Raising a lower bound a few operators at a time: 6 electrons in 5 orbitals of triplet 2-azabutadiene

Triplet 2-azabutadiene (C₃H₅N, SMILES C=CN=C, with its heavy atoms numbered from the left). Bond lengths in Å: C4–H9 1.08. We keep 6 electrons in 5 delocalized ROHF/6-31G orbitals of the triplet, named by their main parts, and freeze the other 24. Filled in the mean field: 1 = σ(C4–H9), 2 = sp(N). Half filled: 3 = [p(C1) − p(N)] − p(C4), 4 = [p(C1) − p(N)] + p(C4). Empty: 5 = σ*(C4–H9).

Let a_p and b_p remove an up and a down electron from orbital p, and E_pq = a_p†a_q + b_p†b_q. Then H = Σ h_pq E_pq + ½ Σ (pq|rs) (E_pq E_rs − δ_qr E_ps) is defined by these rounded integrals, with h_pq = h_qp and (pq|rs) = (qp|rs) = (rs|pq). Any others are set to zero. That can drop small repulsion integrals, apart from their mean field, which we add to h. With that and the rounding, this H is only a model of the active space. Energies are in millihartree.
h11 = −2553, h22 = −2314, h33 = −1616, h44 = −1848, h55 = −1630, h12 = 10, h14 = 8, h15 = −190, h23 = −4, h24 = −51, h25 = −36, h34 = 279, h35 = 15, h45 = 21
(11|11) = 665, (11|22) = 303, (11|33) = 245, (11|44) = 384, (11|55) = 627, (22|22) = 652, (22|33) = 282, (22|44) = 325, (22|55) = 296, (33|33) = 376, (33|44) = 300, (33|55) = 241, (44|44) = 387, (44|55) = 378, (55|55) = 639
(12|12) = 28, (13|13) = 12, (14|14) = 31, (15|15) = 150, (23|23) = 23, (24|24) = 41, (25|25) = 12, (34|34) = 95, (35|35) = 8, (45|45) = 19
(11|12) = 61, (11|13) = 29, (11|14) = −4, (11|15) = 15, (11|23) = −16, (11|24) = 53, (11|25) = −17, (11|34) = −104, (11|35) = −16, (11|45) = −15, (22|12) = −66, (22|13) = −23, (22|14) = 18, (22|15) = 37, (22|23) = 62, (22|24) = −73, (22|25) = 38, (22|34) = −51, (22|35) = 12, (33|12) = −11, (33|13) = −6, (33|14) = −6, (33|15) = 27, (33|23) = −4, (33|24) = −8, (33|25) = 9, (33|34) = 58, (33|35) = 11, (44|13) = 8, (44|14) = −14, (44|15) = 75, (44|23) = −16, (44|24) = 32, (44|25) = 10, (44|34) = −62, (44|45) = −5, (55|12) = 58, (55|13) = 27, (55|15) = −4, (55|23) = −16, (55|24) = 54, (55|25) = −20, (55|34) = −103, (55|35) = −19, (55|45) = −13
(12|13) = 5, (12|14) = 7, (12|15) = −13, (12|23) = −15, (12|24) = 21, (12|25) = −9, (12|34) = −6, (12|35) = −9, (12|45) = 4, (13|14) = −16, (13|15) = −5, (13|23) = −5, (13|24) = 7, (13|25) = −8, (13|34) = −8, (13|45) = −11, (14|15) = −9, (14|24) = −5, (14|25) = 6, (14|34) = 4, (14|35) = −10, (14|45) = 19, (15|23) = −10, (15|24) = 18, (15|25) = 28, (15|34) = −36, (15|35) = 10, (15|45) = 4, (23|24) = −20, (23|25) = 6, (24|25) = −6, (24|34) = −28, (24|35) = −6, (25|45) = 7, (34|35) = 6, (34|45) = 6, (35|45) = −8

E₀ is the lowest energy of this finite-basis H for N↑ = 4 up and N↓ = 2 down electrons. Write u_p = a_p†a_p and d_p = b_p†b_p for the occupations. ⟨H⟩ is linear in the moments, the expectation values of normal-ordered products, which make up the reduced density matrices (RDMs). As H is real, we can take the state to be real, so that a product and its adjoint have the same moment. Minimizing ⟨H⟩ over all values of the moments that meet a chosen set of necessary conditions is a semidefinite program, and gives a lower bound (the variational 2-RDM method, or bootstrap).

The N-representability conditions that we impose are:
- Sum rules: ⟨(N↑ − 4)X⟩ = ⟨(N↓ − 2)X⟩ = 0, where X is 1, a_p†a_q or b_p†b_q.
- Box bounds: a product of occupations has a moment between 0 and 1, and any other moment is within ±0.5.
- ⟨A†A⟩ ≥ 0 for each single operator A that is a product of one or two creators or annihilators.
- The square O†O has ⟨O†O⟩ ≥ 0 for every real combination O of the operators in a chosen basis, so that their moment matrix ⟨A†B⟩ is positive semidefinite. It has a block for each way of changing N↑ and N↓: a†a (with b†b and 1), a†b, b†a, aa, ba, bb, a†a†, a†b†, b†b†, a, b, a† and b†. Complete blocks give the P (pair), Q (hole pair) and G (particle–hole) conditions.

This H is small enough to diagonalize, so we do that first. To make a trial state, we take the main kets of the exact lowest state, and optimize and round their amplitudes. This trial state, which we don't normalize, gives an upper bound. In its kets, pq creates the singlet pair a_p†b_q† + a_q†b_p†, pp creates a_p†b_p†, and a lone p creates a_p†.
ψ = 500|11 22 3 4⟩ − 41|22 55 3 4⟩ − 13|22 45 1 3⟩ + 9|12 55 3 4⟩ − 8|22 33 1 5⟩ + 7|22 44 1 5⟩ + 5|15 22 3 4⟩ − 5|33 44 1 2⟩ − 4|12 33 4 5⟩ + 3|11 44 2 5⟩ − 3|11 55 3 4⟩ − 3|12 44 3 5⟩ − 3|15 44 2 3⟩ − 3|22 44 3 5⟩ + 3|22 55 1 4⟩ − 2|11 55 2 3⟩ + 2|22 33 4 5⟩
Its energy is U ≈ −8170.220, and its correlation energy, counted from its first ket, is 15.2. The orbitals hold 1.98, 2.00, 1.00, 1.00 and 0.02 electrons. By the gap we mean U minus the lower bound, and by a gain or loss a rise or fall of the lower bound. We also solve with complete blocks beforehand, and use that bound and E₀ to judge our progress and decide when to stop.

We start from 37 operators, and add 31 by a quick search that, after each solve, takes the candidate with the highest estimated gain per operator. That gives this basis:
Block a†a: all but u4, b2†b1, b3†b1, b3†b2, b3†b5, b4†b1, b4†b2, b4†b3, d4, b5†b2 and b5†b4
Block a†b: a1†b1, a1†b5, a5†b1, a5†b5
Block b†a: b1†a1, b1†a5, b5†a1, b5†a5
Block aa: a5a1
Block ba: b1a1, b5a1, b1a5, b5a5
Block bb: b5b1
Block a†a†: a1†a5†
Block a†b†: a1†b1†, a1†b5†, a5†b1†, a5†b5†
Block b†b†: b1†b5†
Block a: a1, a5
Block b: b1, b5
Block a†: a1†, a5†
Block b†: b1†, b5†
The bound is then −8196.17.

At each step we look for single operators or small groups that would rule out the current minimizer, and shortlist them, mainly by cheap estimates that use ψ. We try each candidate by solving again, and keep the one that raises the bound most per operator. Those that we show or work through are picked afterwards: the winner, and a sample that favours large gains and violations. Choices are made before rounding, and ties or very near ties are broken arbitrarily. Gains, losses and computed bounds follow from the rounded gaps, so a very small gain or loss shows as zero. Moments, matrix entries, weights and other diagnostics are each rounded from unrounded values, so they can disagree in the last digits, or show as zero when small. Numbers are computed in floating point unless they are called proved. Proved bounds are rounded outwards, and the windows between them come from the printed numbers, as do percentages. By the minimizer we mean the optimal moments, taken near their analytic centre if they aren't unique.

The dual solution is a certificate: it writes ⟨H⟩ as the bound plus nonnegative terms, such as weighted squares. A term's slack is its value in ψ, so the slacks add up to the gap and show where the bound, or ψ, falls short. In a tight certificate, an operator's square can therefore have a large weight only if the operator nearly annihilates ψ. A certificate's split into squares isn't unique, so squares that we quote in different places can come from different splits.

Step 1. The gap is 25.95. We try 29 candidates, and show 11.
(a) The minimizer has ⟨b1†b2†b4b3⟩ = −0.5 (−0.01 in ψ; coefficient 14 in ⟨H⟩, counting every term with this moment), ⟨d1⟩ = 0.96, ⟨d3⟩ = 0.02, ⟨d1d4⟩ = 0.01 and ⟨d2d3⟩ = 0.00. For O = b2†b3 − 0.4 b4†b1,
⟨O†O⟩ = [⟨d3⟩ − ⟨d2d3⟩] + 0.16[⟨d1⟩ − ⟨d1d4⟩] + 0.8⟨b1†b2†b4b3⟩ = 0.02 + 0.15 − 0.40 = −0.23, against 0.15 in ψ.
Adding b4†b1 gains 8.64.
(b) The minimizer has ⟨a1†b3†b4a5⟩ = 0.15 (0.00 in ψ; coefficient −72 in ⟨H⟩), ⟨d4⟩ = 0.03, ⟨u1d4⟩ = 0.03 and ⟨u5d3⟩ = 0.01. For O = a1†b4 + a5†b3,
⟨O†O⟩ = [⟨d4⟩ − ⟨u1d4⟩] + [⟨d3⟩ − ⟨u5d3⟩] − 2⟨a1†b3†b4a5⟩ = 0.00 + 0.01 − 0.30 = −0.29, against less than 0.001 in ψ.
Adding a1†b4 and a5†b3 gains 5.07, and separately they gain 0.18 and 0.00.
(c) The minimizer has ⟨d2⟩ = 0.98, ⟨d1d3⟩ = 0.01 and ⟨d2d4⟩ = 0.02. For O = b1†b3 + 0.4 b4†b2,
⟨O†O⟩ = [⟨d3⟩ − ⟨d1d3⟩] + 0.16[⟨d2⟩ − ⟨d2d4⟩] + 0.8⟨b1†b2†b4b3⟩ = 0.01 + 0.15 − 0.40 = −0.24, against 0.15 in ψ.
Adding b4†b2 gains 8.31.
Gains from other candidates: b3†b1 → 7.61; b3†b2 → 7.26; b4†b3 → 7.77; a3†b3 → 0.89; a4†b4 → 0.96; b2†a3 → 0.70; b2b1 and b4b3 → 6.22; b1†b2† and b3†b4† → 5.44.
We keep b4†b1.

If a square averages to −v at the minimizer, forcing it up to zero should raise the bound by about kv²/2, where k is its stiffness. A new operator often gains more than that, since it allows other squares too. One extra solve gives the stiffness of every square: 1/k = gᵀ(∇²Φ)⁻¹g, where g is the gradient of that average with respect to the independent moments, and Φ = −μ Σ log det is the interior-point solver's barrier, summed over the blocks and scalar inequalities, at the central path's point with μ = gap/200. These estimates can be a poor guide, so we leave them out at steps where box bounds account for much of the gap.

Step 2. The gap is 17.31. We try 29 candidates, and show 11.
(a) The minimizer has ⟨a1†b3†b4a5⟩ = 0.13 (0.00 in ψ; coefficient −72 in ⟨H⟩), ⟨u5⟩ = 0.02, ⟨d3⟩ = 0.02, ⟨u1u5⟩ = 0.01 and ⟨d3d4⟩ = 0. For O = a1†a5 − b4†b3,
⟨O†O⟩ = [⟨u5⟩ − ⟨u1u5⟩] + [⟨d3⟩ − ⟨d3d4⟩] − 2⟨a1†b3†b4a5⟩ = 0.01 + 0.02 − 0.26 = −0.23, against 0.008 in ψ.
Adding b4†b3 would give the enlarged matrix the lowest eigenvalue −0.14, whose eigenvector's square has stiffness 590, which suggests a gain of 5.8. It gains 6.45.
(b) The minimizer has ⟨a3†b1†b2a5⟩ = 0.10 (0.00 in ψ; coefficient −18 in ⟨H⟩), ⟨d1⟩ = 0.97, ⟨u3u5⟩ = 0.01 and ⟨d1d2⟩ = 0.96. For O = a3†a5 − 0.9 b2†b1,
⟨O†O⟩ = [⟨u5⟩ − ⟨u3u5⟩] + 0.81[⟨d1⟩ − ⟨d1d2⟩] − 1.8⟨a3†b1†b2a5⟩ = 0.010 + 0.008 − 0.180 = −0.162, against 0.001 in ψ.
Adding b2†b1 would give eigenvalue −0.11 and stiffness 270, so we expect 1.6. It gains 2.06.
(c) The minimizer has ⟨a2†b5†b3a5⟩ = 0.021 (0.000 in ψ; coefficient 0 in ⟨H⟩), ⟨u2d3⟩ = 0.020 (0.000 in ψ), ⟨d3⟩ = 0.020, ⟨d5⟩ = 0.010 and ⟨u5d5⟩ = 0.008. For O = a2†b3 + a5†b5,
⟨O†O⟩ = [⟨d3⟩ − ⟨u2d3⟩] + [⟨d5⟩ − ⟨u5d5⟩] − 2⟨a2†b5†b3a5⟩ = 0.000 + 0.002 − 0.042 = −0.040, against 0.0006 in ψ.
Adding a2†b3 would give eigenvalue −0.025 and stiffness 210, so we expect 0.07. It gains 0.30.
Gains from other candidates: a1†b4, a3†b4 and a5†b3 → 5.17; a1†b4 and a5†b3 → 4.62; a2†b2 → 0.46; a4†b4 → 0.50; a5†b2 → 0.55; b2†a3 → 0.76; b3a1 and b4a5 → 4.30; a5†b2† → 0.40.
We keep b4†b3.

Step 3. The gap is 10.86. We try 30 candidates, and show 14.
Slack in each block or other part of the certificate, leaving out any that rounds to zero: single operators 0.1, a†a 10.6, ba 0.1, a†b† 0.1.
(a) The minimizer has ⟨a4†b1†b3a5⟩ = 0.090 (0.02 in ψ; coefficient −22 in ⟨H⟩), ⟨a2†b1†b3a5⟩ = 0.076 (0.01 in ψ; coefficient −16 in ⟨H⟩), ⟨u5⟩ = 0.012, ⟨d1⟩ = 0.98, ⟨u2u5⟩ = 0.011, ⟨u4u5⟩ = 0.011, ⟨d1d3⟩ = 0.00 and ⟨u5a2†a4⟩ = 0.000. For O = a4†a5 + 0.8 a2†a5 − 0.2 b3†b1,
⟨O†O⟩ = [⟨u5⟩ − ⟨u4u5⟩] + 0.64[⟨u5⟩ − ⟨u2u5⟩] + 0.04[⟨d1⟩ − ⟨d1d3⟩] − 1.6⟨u5a2†a4⟩ − 0.4⟨a4†b1†b3a5⟩ − 0.32⟨a2†b1†b3a5⟩ = 0.0010 + 0.0006 + 0.0392 + 0.0000 − 0.0360 − 0.0243 = −0.0195, against 0.032 in ψ.
Adding b3†b1 would give eigenvalue −0.020 and stiffness 5400, so we expect 1.1. It gains 2.40.
(b) The minimizer has ⟨d1⟩ = 0.980 (0.991 in ψ) and ⟨d2⟩ = 0.983 (0.999 in ψ). For A = a1†b1 and B = a1†b2,
⟨A†A⟩ = ⟨d1⟩ − ⟨u1d1⟩ = 0.0003
⟨A†B⟩ = ⟨b1†b2⟩ − ⟨u1b1†b2⟩ = −0.0036, ⟨B†B⟩ = ⟨d2⟩ − ⟨u1d2⟩ = 0.0034
So O = A + 0.7B has ⟨O†O⟩ = −0.0031, against 0.0020 in ψ.
Adding a1†b2 would give eigenvalue −0.0026 and stiffness 20000, so we expect 0.07. It gains 0.24.
(c) The minimizer has ⟨b1†b5†b4b3⟩ = −0.009 (0.000 in ψ; coefficient −2 in ⟨H⟩), ⟨d1d5⟩ = 0 and ⟨d3d4⟩ = 0.004. For O = b5b1 + 0.8 b4b3,
⟨O†O⟩ = ⟨d1d5⟩ + 0.64⟨d3d4⟩ + 1.6⟨b1†b5†b4b3⟩ = 0.0000 + 0.0026 − 0.0144 = −0.0118, against 0.0004 in ψ.
Adding b4b3 would give eigenvalue −0.0069 and stiffness 13000, so we expect 0.31. It gains 0.60.
Gains from other candidates: b3†b5 → 1.80; b5†b4 → 1.97; a3†b3 → 0.43; a4†b4 → 0.22; a5†b2 → 0.58; b2†a3 → 0.07; b4a4 → 0.79; b4b1 and b3b2 → 0.22; b5b2 → 0.55; a2†b1†, a4†b1† and a5†b3† → 1.50; a4†b4† → 0.53.
We keep b3†b1.

Step 4. The gap is 8.46. We try 29 candidates, and show 9.
The off-diagonal moments that lower the minimizer's energy most, relative to ψ, are ⟨b3†b4⟩ = −0.006 (−0.001 in ψ; coefficient 558 in ⟨H⟩), ⟨u2b2†b3⟩ = −0.025 (0.000 in ψ; coefficient 124 in ⟨H⟩), ⟨a4†b4†b5a5⟩ = −0.08 (0.00 in ψ; coefficient 38 in ⟨H⟩) and ⟨a1†b1†b5a5⟩ = −0.091 (−0.081 in ψ; coefficient 300 in ⟨H⟩).
The minimizer has ⟨d5b1†b2⟩ = −0.0038 (−0.0016 in ψ; coefficient 60 in ⟨H⟩), ⟨d1d5⟩ = 0 and ⟨d2d5⟩ = 0.005. For O = b5b1 + 0.5 b5b2,
⟨O†O⟩ = ⟨d1d5⟩ + 0.25⟨d2d5⟩ + ⟨d5b1†b2⟩ = 0.0000 + 0.0013 − 0.0038 = −0.0025, against 0.00062 in ψ.
Adding b5b2 would give eigenvalue −0.0019 and stiffness 54000, so we expect 0.10. It gains 0.20.
Other candidates:
add | lowest eigenvector of the enlarged matrix | eigenvalue −v | eigenvector's square in ψ | k | kv²/2 | gain
b5†b4 | 0.7 a4†a5 + 0.7 b5†b4 + 0.1 a2†a5 + 0.04 b5†b3 + … | −0.080 | 0.0009 | 630 | 2.0 | 1.82
a4†b5, a5†b4 | 0.7 a4†b5 − 0.7 a5†b4 + 0.04 a1†b5 + … | −0.079 | 0.0002 | 510 | 1.6 | 0.87
a5†b2 | 0.9 a1†b5 + 0.4 a5†b5 − 0.07 a5†b1 − 0.05 a5†b2 | −0.0026 | 0.0013 | 53000 | 0.18 | 0.43
b2†a2 | 0.8 b1†a5 + 0.6 b2†a2 − 0.07 b5†a1 + … | −0.014 | 0.0013 | 180 | 0.02 | 0.02
b4a2 | 0.8 b5a5 + 0.6 b4a2 + 0.07 b1a1 − 0.04 b1a5 + … | −0.013 | 0.0010 | 280 | 0.02 | 0.04
b4a4 | 0.7 b5a5 + 0.7 b4a4 + 0.06 b1a1 − 0.03 b5a1 + … | −0.077 | 0.0007 | 510 | 1.5 | 0.86
b2b1, b5b2, b5b4 | 0.8 b5b1 + 0.5 b5b2 + 0.3 b5b4 − 0.04 b2b1 | −0.0036 | 0.0017 | 36000 | 0.23 | 0.45
a4†b4† | 0.8 a4†b4† + 0.5 a1†b1† − 0.1 a1†b5† + 0.1 a5†b5† + … | −0.012 | 0.0054 | 4900 | 0.35 | 0.57
We keep b5†b4.

Step 5. The gap is 6.64. We try 29 candidates, and show 12.
Terms with most slack, taking at most one from each block: the square of d5 + 0.99 b1†b2 + 0.61 d1 − 0.56 b1†b5 + … with weight 156 has 2.1.
(a) The minimizer has ⟨a1†b5†b3a5⟩ = −0.013 (0.000 in ψ; coefficient 20 in ⟨H⟩), ⟨u1d5⟩ = 0.002 and ⟨u5d3⟩ = 0.005. For O = b5a1 + 0.9 b3a5,
⟨O†O⟩ = ⟨u1d5⟩ + 0.81⟨u5d3⟩ + 1.8⟨a1†b5†b3a5⟩ = 0.0020 + 0.0041 − 0.0234 = −0.0173, against 0.0009 in ψ.
Adding b3a5 would give eigenvalue −0.010 and stiffness 930, so we expect 0.05. It gains 0.08. The new minimizer satisfies this square mainly by moving ⟨a1†b5†b3a5⟩ from −0.013 to −0.002.
(b) The minimizer has ⟨a4†b5†b3a5⟩ = 0.057 (0.00 in ψ; coefficient −16 in ⟨H⟩), ⟨u5⟩ = 0.01, ⟨d5⟩ = 0.01, ⟨u4u5⟩ = 0.01 and ⟨d3d5⟩ = 0.00. For O = a4†a5 − b3†b5,
⟨O†O⟩ = [⟨u5⟩ − ⟨u4u5⟩] + [⟨d5⟩ − ⟨d3d5⟩] − 2⟨a4†b5†b3a5⟩ = 0.000 + 0.010 − 0.114 = −0.104, against 0.009 in ψ.
Adding b3†b5 would give eigenvalue −0.068 and stiffness 280, so we expect 0.65. It gains 0.88.
(c) The minimizer has ⟨a1†b2†b4a5⟩ = −0.07 (−0.01 in ψ; coefficient 36 in ⟨H⟩) and ⟨u1u5⟩ = 0.005 (0.002 in ψ). For A = a1†a5, B = b5†b1 and C = b4†b2,
⟨A†A⟩ = ⟨u5⟩ − ⟨u1u5⟩ = 0.0073
⟨A†B⟩ = ⟨a1†b1†b5a5⟩ = −0.084, ⟨B†B⟩ = ⟨d1⟩ − ⟨d1d5⟩ = 0.98
⟨A†C⟩ = ⟨a1†b2†b4a5⟩ = −0.067, ⟨B†C⟩ = −⟨b1†b4†b5b2⟩ = 0.00, ⟨C†C⟩ = ⟨d2⟩ − ⟨d2d4⟩ = 0.98
So O = A + 0.1B + 0.07C has ⟨O†O⟩ = −0.0043, against 0.0042 in ψ.
Adding b4†b2 would give eigenvalue −0.0068 and stiffness 19000, so we expect 0.44. It gains 1.33.
Gains from other candidates: b3†b2 → 0.67; b5†b2 → 1.12; a1†b2 → 0.17; a4†b2 → 0.05; a4†b3 → 0.29; a5†b2 → 0.62; b2a1 → 0.27; b5b2 → 0.53; a2†a5† → 0.15.
We keep b4†b2.

Step 6. The gap is 5.31. We try 29 candidates, and show 11.
Slack by part: single operators 0.1, a†a 5.2.
(a) The minimizer has ⟨a1†b5†b3a5⟩ = −0.015 (0.000 in ψ; coefficient 20 in ⟨H⟩), ⟨u1d3⟩ = 0.011 (0.000 in ψ), ⟨d3⟩ = 0.012, ⟨d5⟩ = 0.009 and ⟨u5d5⟩ = 0.007. For O = a1†b3 − a5†b5,
⟨O†O⟩ = [⟨d3⟩ − ⟨u1d3⟩] + [⟨d5⟩ − ⟨u5d5⟩] + 2⟨a1†b5†b3a5⟩ = 0.001 + 0.002 − 0.030 = −0.027, against 0.0002 in ψ.
Adding a1†b3 would give eigenvalue −0.014 and stiffness 890, so we expect 0.09. It gains 0.16.
(b) The minimizer has ⟨a1†b2†b5a5⟩ = −0.05 (−0.02 in ψ; coefficient 56 in ⟨H⟩) and ⟨u1u5⟩ = 0.0047 (0.0017 in ψ). For A = a1†a5, B = b5†b1 and C = b5†b2,
⟨A†A⟩ = ⟨u5⟩ − ⟨u1u5⟩ = 0.0077
⟨A†B⟩ = ⟨a1†b1†b5a5⟩ = −0.084, ⟨B†B⟩ = ⟨d1⟩ − ⟨d1d5⟩ = 0.99
⟨A†C⟩ = ⟨a1†b2†b5a5⟩ = −0.054, ⟨B†C⟩ = ⟨b1†b2⟩ − ⟨d5b1†b2⟩ = 0.00, ⟨C†C⟩ = ⟨d2⟩ − ⟨d2d5⟩ = 0.99
So O = A + 0.1B + 0.05C has ⟨O†O⟩ = −0.0021, against 0.0017 in ψ.
Adding b5†b2 would give eigenvalue −0.0053 and stiffness 23000, so we expect 0.32. It gains 1.16.
(c) The minimizer has ⟨a4†b5†b3a5⟩ = 0.059 (0.00 in ψ; coefficient −16 in ⟨H⟩), ⟨u5⟩ = 0.01, ⟨u4u5⟩ = 0.01 and ⟨d3d5⟩ = 0.00. For O = a4†a5 − b3†b5,
⟨O†O⟩ = [⟨u5⟩ − ⟨u4u5⟩] + [⟨d5⟩ − ⟨d3d5⟩] − 2⟨a4†b5†b3a5⟩ = 0.000 + 0.009 − 0.118 = −0.109, against 0.009 in ψ.
Adding b3†b5 would give eigenvalue −0.069 and stiffness 290, so we expect 0.69. It gains 0.86.
Gains from other candidates: a2†b3 → 0.04; a4†b3 → 0.23; a4†b4 → 0.05; a5†b2 → 0.55; b2a1 → 0.37; b3b1 → 0.08; b5b2 → 0.58; a2†b1†, a3†b1† and a5†b2† → 0.29.
We keep b5†b2, which moves an electron from sp(N) to σ*(C4–H9).

Step 7. The gap is 4.15. We try 29 candidates, and show 9.
(a) The minimizer has ⟨a2†b1†b2a5⟩ = 0.058 (0.00 in ψ; coefficient −18 in ⟨H⟩), ⟨u2⟩ = 1.00, ⟨u5⟩ = 0.01, ⟨u2d2⟩ = 0.99 and ⟨u5d1⟩ = 0.00. For O = b1†a5 + b2†a2,
⟨O†O⟩ = [⟨u5⟩ − ⟨u5d1⟩] + [⟨u2⟩ − ⟨u2d2⟩] − 2⟨a2†b1†b2a5⟩ = 0.010 + 0.010 − 0.116 = −0.096, against 0.009 in ψ.
Adding b2†a2 would give eigenvalue −0.051 and stiffness 220, so we expect 0.29. It gains 0.29.
(b) The minimizer has ⟨a1†b1†b2a5⟩ = 0.015 (0.000 in ψ; coefficient −26 in ⟨H⟩). For A = b2†a1 and B = b1†a5,
⟨A†A⟩ = ⟨u1⟩ − ⟨u1d2⟩ = 0.007
⟨A†B⟩ = −⟨a1†b1†b2a5⟩ = −0.0150, ⟨B†B⟩ = ⟨u5⟩ − ⟨u5d1⟩ = 0.011
So O = A + 0.9B has ⟨O†O⟩ = −0.011, against 0.0069 in ψ.
Adding b2†a1 would give eigenvalue −0.010 and stiffness 510, so we expect 0.03. It gains 0.04.
(c) The minimizer has ⟨a4†b5†b3a5⟩ = 0.060 (0.00 in ψ; coefficient −16 in ⟨H⟩), ⟨d5⟩ = 0.01, ⟨u4u5⟩ = 0.01 and ⟨d3d5⟩ = 0.00. For O = a4†a5 − b3†b5,
⟨O†O⟩ = [⟨u5⟩ − ⟨u4u5⟩] + [⟨d5⟩ − ⟨d3d5⟩] − 2⟨a4†b5†b3a5⟩ = 0.000 + 0.010 − 0.120 = −0.110, against 0.009 in ψ.
Adding b3†b5 would give eigenvalue −0.067 and stiffness 280, so we expect 0.63. It gains 0.73.
Gains from other candidates: b2†b1 → 1.05; a3†b2 → 0.16; a4†b3 → 0.25; b2†a3 → 0.15; a2†b1†, a3†b1† and a5†b2† → 0.85; a5†b2† → 0.09.
We keep b2†b1, which moves an electron from σ(C4–H9) to sp(N). Since b2†b1 puts an electron into the nearly full sp(N), it nearly annihilates ψ, and its square averages to only 0.0006 there.

Step 8. The gap is 3.10. We try 30 candidates, and show 8.
Slack by part: box bounds 0.06, single operators 0.08, a†a 2.89, a†b 0.02, bb 0.05.
Off the diagonal, the energy is lowered most by ⟨u2b2†b4⟩ = 0.010 (0.000 in ψ; coefficient −146 in ⟨H⟩), ⟨a1†b2†b3a5⟩ = 0.06 (0.01 in ψ; coefficient −20 in ⟨H⟩), ⟨a3†b5†b3a5⟩ = −0.06 (0.00 in ψ; coefficient 16 in ⟨H⟩) and ⟨b2†b4⟩ = 0.009 (0.000 in ψ; coefficient −102 in ⟨H⟩).
add | eigenvector | −v | in ψ | k | kv²/2 | gain
b3†b2 | 0.7 a2†a5 − 0.6 a1†a5 − 0.2 b1†b4 + 0.09 b3†b2 + … | −0.0087 | 0.0077 | 15000 | 0.57 | 1.15
b3†b5 | 0.7 b3†b5 + 0.5 a3†a5 − 0.5 a4†a5 + 0.06 a1†a5 + … | −0.078 | 0.0036 | 350 | 1.1 | 1.28
a2†b5 | 0.8 a2†b5 + 0.6 a1†b5 + 0.07 a1†b1 − 0.07 a5†b1 + … | −0.0016 | 0.00027 | 41000 | 0.05 | 0.06
a3†b3 | 0.7 a3†b3 − 0.7 a5†b5 + … | −0.060 | 0.0001 | 180 | 0.32 | 0.36
a4†b3 | 0.7 a5†b5 + 0.7 a4†b3 − 0.04 a1†b5 + 0.03 a5†b1 + … | −0.053 | <0.0001 | 240 | 0.34 | 0.34
b5a3, b5a4, b3a5 | 0.7 b3a5 + 0.5 b5a3 − 0.5 b5a4 + 0.06 b5a1 + … | −0.076 | 0.0040 | 340 | 1.0 | 0.97
b3a5 | 0.7 b5a1 + 0.7 b3a5 + … | −0.0053 | 0.00042 | 920 | 0.01 | 0.03
a4†b2† | 0.7 a1†b1† + 0.6 a4†b2† + 0.3 a1†b5† + 0.07 a5†b5† + … | −0.0016 | 0.00009 | 7800 | 0.01 | 0.01
We keep b3†b5. Since b3†b5 takes an electron from the nearly empty σ*(C4–H9), it nearly annihilates ψ, and its square averages to only 0.0077 there. The new certificate has b3†b5 in the square of d5 + 0.8 d1 − 0.34 b3†b5 − 1.02 + …, with weight 121.

Step 9. The gap is 1.822. We try 30 candidates, and show 10.
Terms with most slack: the square of b2†b3 + 0.65 u2 + 0.5 d2 − 1.04 + … with weight 147 has 0.62.
Off the diagonal, the energy is lowered most by ⟨u2b2†b3⟩ = −0.008 (0.000 in ψ; coefficient 124 in ⟨H⟩), ⟨u2b2†b4⟩ = 0.007 (0.000 in ψ; coefficient −146 in ⟨H⟩) and ⟨b1†b5⟩ = −0.0146 (−0.0167 in ψ; coefficient −380 in ⟨H⟩).
add | eigenvector | −v | in ψ | k | kv²/2 | gain
b3†b2 | 0.7 a1†a5 − 0.6 a2†a5 + 0.3 b1†b4 − 0.07 b3†b2 + … | −0.0044 | 0.0036 | 36000 | 0.35 | 0.740
a1†b3, a2†b3, a5†b2 | 0.7 a1†b3 − 0.7 a2†b3 − 0.09 a1†b5 + 0.06 a5†b2 + … | −0.0050 | 0.0030 | 12000 | 0.15 | 0.338
a1†b3, a5†b2 | 0.9 a1†b3 − 0.4 a1†b5 − 0.06 a1†b1 + 0.05 a5†b2 + … | −0.0027 | 0.0013 | 9500 | 0.035 | 0.059
a2†b4 | 0.7 a2†b4 + 0.7 a1†b5 − 0.07 a1†b1 − 0.06 a5†b1 + … | −0.00093 | 0.00016 | 14000 | 0.006 | 0.009
a3†b5 | 0.7 a3†b5 + 0.7 a1†b5 + 0.1 a1†b1 + 0.07 a5†b5 + … | −0.00048 | 0.00017 | 23000 | 0.003 | 0.004
a4†b4 | 0.7 a4†b4 + 0.6 a1†b5 − 0.3 a1†b1 − 0.08 a5†b1 + … | −0.0027 | 0.00023 | 7000 | 0.026 | 0.050
b1a2 | b5a5 + 0.08 b1a1 − 0.08 b5a1 + 0.02 b1a2 + … | −0.00013 | 0.00041 | 240000 | 0.002 | 0.001
b4b1 | 0.7 b4b1 − 0.7 b5b1 | −0.00034 | 0.000061 | 74000 | 0.004 | 0.016
a2†a5† | 0.7 a1†a5† + 0.7 a2†a5† | −0.0013 | 0 | 150000 | 0.13 | 0.129
a1†b2†, a2†b2†, a5†b3† | 0.7 a2†b2† − 0.7 a1†b2† + 0.06 a1†b5† + 0.06 a5†b3† + … | −0.0047 | 0.0031 | 16000 | 0.18 | 0.412
We keep b3†b2.

Step 10. The gap is 1.082. We try 30 candidates, and show 12.
Terms with most slack: the square of d5 + 0.92 d1 − 0.54 b1†b5 + 0.52 a2†a5 + … with weight 176 has 0.26.
(a) The minimizer has ⟨u5⟩ = 0.0111 (0.0090 in ψ) and ⟨a1†a2⟩ = −0.0003 (−0.0016 in ψ; coefficient 20 in ⟨H⟩). For A = a1†a5† and B = a2†a5†,
⟨A†A⟩ = 1 − ⟨u1⟩ − ⟨u5⟩ + ⟨u1u5⟩ = 0
⟨A†B⟩ = −⟨a1†a2⟩ + ⟨u5a1†a2⟩ = −0.0012, ⟨B†B⟩ = 1 − ⟨u2⟩ − ⟨u5⟩ + ⟨u2u5⟩ = 0
So O = A + B has ⟨O†O⟩ = −0.0024, against 0 in ψ.
Adding a2†a5† would give eigenvalue −0.0012 and stiffness 140000, so we expect 0.10. It gains 0.079.
(b) The minimizer has ⟨a1†b4†b5a4⟩ = −0.0007 (−0.0021 in ψ; coefficient 38 in ⟨H⟩) and ⟨a4†b1†b4a5⟩ = −0.034 (−0.026 in ψ; coefficient 38 in ⟨H⟩). For A = a4†b4, B = a1†b5 and C = a5†b1,
⟨A†A⟩ = ⟨d4⟩ − ⟨u4d4⟩ = 0.0006
⟨A†B⟩ = −⟨a1†b4†b5a4⟩ = 0.0007, ⟨B†B⟩ = ⟨d5⟩ − ⟨u1d5⟩ = 0.0069
⟨A†C⟩ = −⟨a4†b1†b4a5⟩ = 0.034, ⟨B†C⟩ = −⟨a1†b1†b5a5⟩ = 0.083, ⟨C†C⟩ = ⟨d1⟩ − ⟨u5d1⟩ = 0.99
So O = A + 0.9B − 0.1C has ⟨O†O⟩ = −0.0044, against 0.00026 in ψ.
Adding a4†b4 would give eigenvalue −0.0026 and stiffness 8300, so we expect 0.028. It gains 0.051.
(c) The minimizer has ⟨d1d5⟩ = 0 (0.0004 in ψ), ⟨d2d5⟩ = 0.0053 (0.0073 in ψ) and ⟨d5b1†b2⟩ = −0.0016. For O = b5b1 + 0.3 b5b2,
⟨O†O⟩ = ⟨d1d5⟩ + 0.09⟨d2d5⟩ + 0.6⟨d5b1†b2⟩ = 0.00000 + 0.00048 − 0.00096 = −0.00048, against 0.000085 in ψ.
Adding b5b2 would give eigenvalue −0.00044 and stiffness 790000, so we expect 0.076. It gains 0.108.
Gains from other candidates: a2†b3 → 0.013; a2†b5 → 0.038; a3†b4 → 0.010; a4†b3 → 0.001; a4†b5 → 0.002; b2a1, b1a2 and b2a2 → 0.068; a1†a4† and a2†a4† → 0.043; a4†a5† → 0.023; a4†b2† → 0.003.
We keep b5b2, which takes a pair from sp(N) and σ*(C4–H9).

Step 11. The gap is 0.974. We try 32 candidates, and show 6.
add | eigenvector | −v | in ψ | k | kv²/2 | gain
a2†b3 | 0.7 a2†b3 − 0.7 a1†b5 + 0.09 a1†b1 + 0.07 a5†b1 + … | −0.0016 | 0.00017 | 11000 | 0.014 | 0.014
a4†b4 | 0.7 a4†b4 + 0.6 a1†b5 − 0.2 a1†b1 − 0.08 a5†b1 + … | −0.0026 | 0.00019 | 9700 | 0.033 | 0.063
b3†a4, b4†a3, b4†a4, b5†a2 | b1†a5 − 0.08 b5†a1 − 0.03 b4†a4 + 0.021 b3†a4 + … | −0.0011 | 0.00031 | 94000 | 0.057 | 0.081
a2†a5† | 0.7 a1†a5† + 0.7 a2†a5† | −0.0010 | 0 | 130000 | 0.065 | 0.065
a1†b2†, a2†b2†, a3†b2†, a4†b2† | 0.7 a2†b2† − 0.5 a4†b2† − 0.4 a1†b2† + 0.3 a3†b2† + … | −0.0020 | 0.00006 | 36000 | 0.072 | 0.330
a3†b3† | 0.8 a5†b1† + 0.5 a3†b3† + 0.3 a1†b1† − 0.1 a1†b5† + … | −0.000094 | 0.00010 | 230000 | 0.001 | 0.002
We keep a1†b2†, a2†b2†, a3†b2† and a4†b2†.

Step 12. The gap is 0.644. We try 29 candidates, and show 8.
Terms with most slack: the square of a2†a5 − 0.45 d5 − 0.43 d1 + 0.34 u2 + … with weight 285 has 0.17.
(a) The minimizer has ⟨d2a1†a2⟩ = −0.0004 (−0.0015 in ψ; coefficient −132 in ⟨H⟩). For A = a3†b2†, B = a2†b2†, C = a1†b2† and D = a5†b4†,
⟨A†A⟩ = 1 − ⟨u3⟩ − ⟨d2⟩ + ⟨u3d2⟩ = 0.00013
⟨A†B⟩ = −⟨a2†a3⟩ + ⟨d2a2†a3⟩ = −0.00003, ⟨B†B⟩ = 1 − ⟨u2⟩ − ⟨d2⟩ + ⟨u2d2⟩ = 0.00014
⟨A†C⟩ = −⟨a1†a3⟩ + ⟨d2a1†a3⟩ = 0.00029, ⟨B†C⟩ = −⟨a1†a2⟩ + ⟨d2a1†a2⟩ = 0.00027, ⟨C†C⟩ = 1 − ⟨u1⟩ − ⟨d2⟩ + ⟨u1d2⟩ = 0.0015
⟨A†D⟩ = ⟨a3†b2†b4a5⟩ = 0.012, ⟨B†D⟩ = ⟨a2†b2†b4a5⟩ = 0.010, ⟨C†D⟩ = ⟨a1†b2†b4a5⟩ = −0.015, ⟨D†D⟩ = 1 − ⟨u5⟩ − ⟨d4⟩ + ⟨u5d4⟩ = 0.99
So O = A + 0.9B − 0.5C − 0.03D has ⟨O†O⟩ = −0.00079, against 0.00035 in ψ.
Adding a5†b4† would give eigenvalue −0.00043 and stiffness 390000, so we expect 0.036. It gains 0.068.
(b) The minimizer has ⟨u5⟩ = 0.0102 (0.0090 in ψ) and ⟨a1†a2⟩ = −0.0007 (−0.0016 in ψ; coefficient 20 in ⟨H⟩). For A = a1†a5† and B = a2†a5†,
⟨A†A⟩ = 1 − ⟨u1⟩ − ⟨u5⟩ + ⟨u1u5⟩ = 0
⟨A†B⟩ = −⟨a1†a2⟩ + ⟨u5a1†a2⟩ = −0.0007, ⟨B†B⟩ = 1 − ⟨u2⟩ − ⟨u5⟩ + ⟨u2u5⟩ = 0
So O = A + B has ⟨O†O⟩ = −0.0014, against 0 in ψ.
Adding a2†a5† would give eigenvalue −0.00071 and stiffness 80000, so we expect 0.020. It gains 0.021.
(c) For A = a2†b1† and B = a5†b5†,
⟨A†A⟩ = 1 − ⟨u2⟩ − ⟨d1⟩ + ⟨u2d1⟩ = 0.00017
⟨A†B⟩ = ⟨a2†b1†b5a5⟩ = −0.0182, ⟨B†B⟩ = 1 − ⟨u5⟩ − ⟨d5⟩ + ⟨u5d5⟩ = 0.99
So O = A + 0.02B has ⟨O†O⟩ = −0.00016, against 0.00010 in ψ.
Adding a2†b1† would give eigenvalue −0.0013 and stiffness 70000, so we expect 0.059. It gains 0.047.
Gains from other candidates: a2†b3, a2†b5 and a4†b4 → 0.068; a2†b5 → 0.029; a3†b5 → 0.009; a4†b4 → 0.035; a4†b4† → 0.015.
We keep a5†b4†.

Step 13. The gap is 0.576. We try 29 candidates, and show 13.
(a) The minimizer has ⟨u5⟩ = 0.0100 (0.0090 in ψ) and ⟨a1†a2⟩ = −0.0008 (−0.0016 in ψ; coefficient 20 in ⟨H⟩). For A = a1†a5† and B = a2†a5†,
⟨A†A⟩ = 1 − ⟨u1⟩ − ⟨u5⟩ + ⟨u1u5⟩ = 0
⟨A†B⟩ = −⟨a1†a2⟩ + ⟨u5a1†a2⟩ = −0.00069, ⟨B†B⟩ = 1 − ⟨u2⟩ − ⟨u5⟩ + ⟨u2u5⟩ = 0
So O = A + B has ⟨O†O⟩ = −0.0014, against 0 in ψ.
Adding a2†a5† would give eigenvalue −0.00069 and stiffness 100000, so we expect 0.024. It gains 0.024.
(b) The minimizer has ⟨a1†a2⟩ = −0.0008 (−0.0016 in ψ; coefficient 20 in ⟨H⟩). For A = a2†b1†, B = a1†b1† and C = a5†b5†,
⟨A†A⟩ = 1 − ⟨u2⟩ − ⟨d1⟩ + ⟨u2d1⟩ = 0.0002
⟨A†B⟩ = −⟨a1†a2⟩ + ⟨d1a1†a2⟩ = 0.0005, ⟨B†B⟩ = 1 − ⟨u1⟩ − ⟨d1⟩ + ⟨u1d1⟩ = 0.0069
⟨A†C⟩ = ⟨a2†b1†b5a5⟩ = −0.018, ⟨B†C⟩ = ⟨a1†b1†b5a5⟩ = −0.082, ⟨C†C⟩ = 1 − ⟨u5⟩ − ⟨d5⟩ + ⟨u5d5⟩ = 0.99
So O = A + 0.9B + 0.1C has ⟨O†O⟩ = −0.0018, against 0.00020 in ψ.
Adding a2†b1† would give eigenvalue −0.0012 and stiffness 89000, so we expect 0.064. It gains 0.053.
(c) For A = a2†b2†, B = a1†b1† and C = a5†b3†,
⟨A†A⟩ = 1 − ⟨u2⟩ − ⟨d2⟩ + ⟨u2d2⟩ = 0.000149
⟨A†B⟩ = ⟨a1†b1†b2a2⟩ = 0.00069, ⟨B†B⟩ = 1 − ⟨u1⟩ − ⟨d1⟩ + ⟨u1d1⟩ = 0.0069
⟨A†C⟩ = ⟨a2†b2†b3a5⟩ = −0.0110, ⟨B†C⟩ = ⟨a1†b1†b3a5⟩ = 0.006, ⟨C†C⟩ = 1 − ⟨u5⟩ − ⟨d3⟩ + ⟨u5d3⟩ = 0.99
So O = A − 0.1B + 0.01C has ⟨O†O⟩ = −0.000053, against 0.00010 in ψ.
Adding a5†b3† would give eigenvalue −0.00020 and stiffness 1300000, so we expect 0.026. It gains 0.042.
Gains from other candidates: a2†b5 → 0.027; a3†b5 → 0.008; a4†b4 → 0.034; b4b1 → 0.002; b3b2 → 0.003; a3†a5† → 0.003; a4†a5† → 0.013; a2†b4† → 0.024; a3†b3† → 0.004; a4†b3† → 0.004.
We keep a2†b1†, which puts a pair into σ(C4–H9) and sp(N). The new certificate has a2†b1† in the square of a2†b2† + 0.59 a3†b2† − 0.56 a2†b1† − 0.55 a1†b1† + …, with weight 90, and its cross terms with a2†b1† supply −100 of the coefficient −132 of ⟨u2b1†b2⟩ in ⟨H⟩.

Step 14. The gap is 0.523. We try 30 candidates.
As a check, we then solve for each operator not yet in block a†b, with these gains: a1†b2 → 0.000; a1†b3 → 0.000; a1†b4 → 0.000; a2†b1 → 0.000; a2†b2 → 0.000; a2†b3 → 0.004; a2†b4 → 0.001; a2†b5 → 0.003; a3†b1 → 0.000; a3†b2 → 0.000; a3†b3 → 0.001; a3†b4 → 0.002; a3†b5 → 0.006; a4†b1 → 0.001; a4†b2 → 0.000; a4†b3 → 0.001; a4†b4 → 0.024; a4†b5 → 0.001; a5†b2 → 0.003; a5†b3 → 0.001; a5†b4 → 0.003.
And for each not yet in block a†a†: a1†a2† → 0.000; a1†a3† → 0.000; a1†a4† → 0.000; a2†a3† → 0.000; a2†a4† → 0.000; a2†a5† → 0.013; a3†a4† → 0.000; a3†a5† → 0.001; a4†a5† → 0.007.
And for each not yet in block a†b†: a1†b3† → 0.002; a1†b4† → 0.001; a2†b3† → 0.009; a2†b4† → 0.024; a2†b5† → 0.003; a3†b1† → 0.015; a3†b3† → 0.012; a3†b4† → 0.007; a3†b5† → 0.003; a4†b1† → 0.018; a4†b3† → 0.005; a4†b4† → 0.013; a4†b5† → 0.001; a5†b2† → 0.011; a5†b3† → 0.060.
The best of these is also the best of our candidates. We keep a5†b3†.

With 17 operators added, the bound is −8170.683 and the gap is 0.463. We stop here to keep the program small.

To judge what completing one block would gain, we can add up kv²/2 over the negative eigenvectors that it would have at the last minimizer:
block | lowest eigenvalue | Σ kv²/2 | gain
a†a | 0 | 0 | 0.000
a†b | −0.0026 | 0.12 | 0.307
b†a | −0.00067 | 0.032 | 0.038
aa | 0.0018 | 0 | 0.000
ba | −0.00059 | 0.013 | 0.043
bb | −0.00029 | 0.010 | 0.050
a†a† | −0.00050 | 0.072 | 0.070
a†b† | −0.0012 | 0.10 | 0.247
b†b† | −0.000090 | 0.001 | 0.002
Completing every block, which gives all of P, Q and G, would leave a gap of 0.102. Adding the T1 and T2 conditions as well, ⟨O†O + OO†⟩ ≥ 0 for every cubic O, would leave 0.095.

To see which of the first 13 choices still matter, we take each out of the final basis in turn:
operators | gain when added | loss if removed now
b4†b1 | 8.64 | 1.089
b4†b3 | 6.45 | 3.48
b3†b1 | 2.40 | 0.549
b5†b4 | 1.82 | 2.83
b4†b2 | 1.33 | 0.943
b5†b2 | 1.16 | 0.527
b2†b1 | 1.05 | 1.923
b3†b5 | 1.28 | 0.683
b3†b2 | 0.740 | 0.364
b5b2 | 0.108 | 0.181
a1†b2†, a2†b2†, a3†b2†, a4†b2† | 0.330 | 0.468
a5†b4† | 0.068 | 0.087
a2†b1† | 0.053 | 0.071

A cheaper search takes the candidate with the highest score per operator at each step, without trying the others. Let −v be the lowest eigenvalue that the candidate's block would have at the minimizer, and s the average in ψ of that eigenvector's square. From the same start, each score picks up to 14 operators, and stops sooner if it finds no candidate that fits. These are its picks, and the gap after each:
By the violation v: b4†b1 → 17.31; b4†b3 → 10.86; b3†b5 → 9.06; b5†b4 → 7.19; b2†b1 → 5.73; b4†b2 → 3.99; b3†b2 → 3.07; a4†b3 → 2.898; a2†b3 → 2.705; a4†b4 → 2.344; b5†b2 → 1.336; a2†b5 → 1.219; a3†b4 → 1.183; a2†b4 → 1.132.
By the relative violation v/(v + s): a1†a2† → 25.95; a1†a3† → 25.92; a1†a4† → 25.90; a2†a3† → 25.87; a2†a4† → 25.78; a2†a5† → 25.75; a3†a4† → 25.70; a3†a5† → 25.70; a4†a5† → 25.68; a5†b2† → 25.31; a2†b1† → 24.65; b4†b3 → 17.93; a3†b3 → 17.62; a3†b1† → 17.44.
By their product v²/(v + s): b4†b3 → 18.18; b3†b1 → 9.63; a3†b3 → 9.41; b2†b1 → 8.14; a4†b3 → 7.76; b5†b4 → 7.18; a2†b3 → 7.05; b4†b1 → 4.80; b4†b2 → 3.43; a1†b3 → 3.16; a5†b2 → 2.564; a2†b2† → 2.262; a4†b2† → 2.094; a2†b5 → 1.780.
The search above left 0.644 after 14 operators.

The sum-of-squares certificate for the conditions that we chose, rounded to rational numbers and verified in exact arithmetic, proves E₀ ≥ −8170.683. These are some of its main squares:
weight | operator | slack
860 | a1†a5 + 0.18 b1†b5 − 0.09 d1 + 0.23 + … | 0.020
739 | b1†b5 + 0.19 b2†b5 − 0.15 d5 + 0.35 + … | 0.031
482 | a2†a5 + 0.1 a2†a1 − 0.08 d1 + 0.07 a4†a5 + … | 0.035
415 | a4†a5 − 0.11 a3†a1 + 0.11 a4†a1 + 0.09 + … | 0.020
192 | u2 − 0.53 b2†b4 + 0.4 b2†b3 − 0.92 + … | 0.047
122 | a1†b1† + 0.44 a2†b1† + 0.25 a4†b2† + 0.21 a5†b1† + … | 0.002
To see why u2 and the constant go together, note that u2|11 22 3 4⟩ = |11 22 3 4⟩. So this ket of ψ is annihilated by u2 − 1. Its square averages to less than 0.001 in ψ, against 1.0 for u2 alone.

With the trial state, we have proved −8170.683 ≤ E₀ ≤ −8170.219, a window of 0.464, or 3.1% of ψ's correlation energy. Our earlier diagonalization gave E₀ ≈ −8170.315, so the lower bound is off by 0.368 and the upper by 0.096.